Temple's inequality for a quadratic-plus-quartic potential on the line

(a) A particle on the line has H = −d²/dx² + V with V = 2x⁴ − x²/4 (ħ²/2m = 1). E₀ is its lowest energy among odd states. Enclose E₀ from the mean and variance of H in simple states, with a proved bound on the next level.
(b) As in (a), with V = 2x⁴ − x²/2.

Bounds are rounded outwards (lower ones down, upper ones up), ρ is rounded down, and energy variances are rounded up. Gaps and percentages come from the rounded numbers as printed.

(a) Writing ψ = xf(|x|) makes f a radial function in 3 dimensions, with ∇²f = f″ + 2f′/x and weight x². Below, x stands for |x|.

Let E₁ be the next level in this sector. The harmonic potential V₀ = 4x² has levels eₙ = 2(4n + 3). Since
  V − V₀ + 7/3 = 2x⁴ − 17x²/4 + 7/3 = 2(x² − 17/16)² + 29/384 ≥ 0
min–max gives E₁ ≥ 14 − 7/3 = 35/3.

If E₁ ≥ ρ, then (H − E₀)(H − ρ) ≥ 0, so a state of mean energy η < ρ and variance σ² gives Temple's bounds η − σ²/(ρ − η) ≤ E₀ ≤ η. Take ρ = 35/3.

For f = φ = e^(−9x²/8), (H − 27/4)f = (2x⁴ − 85x²/16)φ. Averaging over the normalized φ², ⟨xⁿ⁺²⟩/⟨xⁿ⟩ = 2(n + 3)/9, so ⟨x²⟩ = 2/3, ⟨x⁴⟩ = 20/27, ⟨x⁶⟩ = 280/243 and ⟨x⁸⟩ = 560/243. Then
  (f, (H − 27/4)f) = ⟨2x⁴ − 85x²/16⟩ = 40/27 − 85/24 = −445/216
  ‖(H − 27/4)f‖² = ⟨4x⁸ − 85x⁶/4 + 7225x⁴/256⟩ = 2240/243 − 5950/243 + 36125/1728 = 87685/15552
so η = 27/4 − 445/216 = 1013/216 and σ² = 87685/15552 − (445/216)² < 1.4. Thus E₀ ≥ 1013/216 − 1.4/(35/3 − 1013/216) > 4.489.

For f = (1 + x²)φ with φ = e^(−3x²/2), (H − 5)f = (2x⁶ − 29x⁴/4 + 27x²/4 − 2)φ. Averaging over the normalized φ², ⟨xⁿ⁺²⟩/⟨xⁿ⟩ = (n + 3)/6, so ⟨x²⟩ = 1/2, ⟨x⁴⟩ = 5/12, ⟨x⁶⟩ = 35/72, ⟨x⁸⟩ = 35/48, ⟨x¹⁰⟩ = 385/288 and ⟨x¹²⟩ = 5005/1728. Then
  ‖f‖² = ⟨x⁴ + 2x² + 1⟩ = 5/12 + 1 + 1 = 29/12
  (f, (H − 5)f) = ⟨2x⁸ − 21x⁶/4 − x⁴/2 + 19x²/4 − 2⟩ = 35/24 − 245/96 − 5/24 + 19/8 − 2 = −89/96
  ‖(H − 5)f‖² = ⟨4x¹² − 29x¹⁰ + 1273x⁸/16 − 847x⁶/8 + 1193x⁴/16 − 27x² + 4⟩ = 5005/432 − 11165/288 + 44555/768 − 29645/576 + 5965/192 − 27/2 + 4 = 6451/6912
so η = 5 + (−89/96)/(29/12) = 1071/232 and σ² = (6451/6912)/(29/12) − (89/232)² < 0.24. Thus E₀ ≥ 1071/232 − 0.24/(35/3 − 1071/232) > 4.582.

So 4.582 ≤ E₀ ≤ 4.617, a gap of 0.76% of the height above the bottom of the well (4.61). Numerically (uncertified) E₀ ≈ 4.6066. On the same scale the lower bounds 4.489 and 4.582 miss it by 2.6% and 0.53%, and the upper bounds 4.690 and 4.617 by 1.8% and 0.23%. With the numerical E₁ ≈ 14.36 for ρ, the last state would give about 4.5917 (uncertified).

(b) The harmonic potential V₀ = 4x² has levels eₙ = 2(4n + 3). Since
  V − V₀ + 81/32 = 2x⁴ − 9x²/2 + 81/32 = 2(x² − 9/8)² ≥ 0
min–max gives E₁ ≥ 14 − 81/32 = 367/32.

Take ρ = 34/3.

For f = φ = e^(−x²), (H − 6)f = (2x⁴ − 9x²/2)φ. Averaging over the normalized φ², ⟨xⁿ⁺²⟩/⟨xⁿ⟩ = (n + 3)/4, so ⟨x²⟩ = 3/4, ⟨x⁴⟩ = 15/16, ⟨x⁶⟩ = 105/64 and ⟨x⁸⟩ = 945/256. Then
  (f, (H − 6)f) = ⟨2x⁴ − 9x²/2⟩ = 15/8 − 27/8 = −3/2
  ‖(H − 6)f‖² = ⟨4x⁸ − 18x⁶ + 81x⁴/4⟩ = 945/64 − 945/32 + 1215/64 = 135/32
so η = 6 − 3/2 = 9/2 and σ² = 135/32 − (3/2)² = 63/32. Thus E₀ ≥ 9/2 − (63/32)/(34/3 − 9/2) = 2763/656 > 4.2118.

For f = (1 + x²)φ with φ = e^(−3x²/2), (H − 4)f = (2x⁶ − 15x⁴/2 + 15x²/2 − 1)φ. Averaging over the normalized φ², ⟨xⁿ⁺²⟩/⟨xⁿ⟩ = (n + 3)/6, so ⟨x²⟩ = 1/2, ⟨x⁴⟩ = 5/12, ⟨x⁶⟩ = 35/72, ⟨x⁸⟩ = 35/48, ⟨x¹⁰⟩ = 385/288 and ⟨x¹²⟩ = 5005/1728. Then
  ‖f‖² = ⟨x⁴ + 2x² + 1⟩ = 5/12 + 1 + 1 = 29/12
  (f, (H − 4)f) = ⟨2x⁸ − 11x⁶/2 + 13x²/2 − 1⟩ = 35/24 − 385/144 + 13/4 − 1 = 149/144
  ‖(H − 4)f‖² = ⟨4x¹² − 30x¹⁰ + 345x⁸/4 − 233x⁶/2 + 285x⁴/4 − 15x² + 1⟩ = 5005/432 − 1925/48 + 4025/64 − 8155/144 + 475/16 − 15/2 + 1 = 1603/1728
so η = 4 + (149/144)/(29/12) = 1541/348 and σ² = (1603/1728)/(29/12) − (149/348)² < 0.201. Thus E₀ ≥ 1541/348 − 0.201/(34/3 − 1541/348) > 4.3990.

So 4.3990 ≤ E₀ ≤ 4.4282, a gap of 0.66% of the height above the bottom of the well (4.45). Numerically (uncertified) E₀ ≈ 4.42208. On the same scale the lower bounds 4.2118 and 4.3990 miss it by 4.7% and 0.52%, and the upper bounds 4.5000 and 4.4282 by 1.8% and 0.14%. With the numerical E₁ ≈ 14.05 for ρ, the last state would give about 4.40727 (uncertified).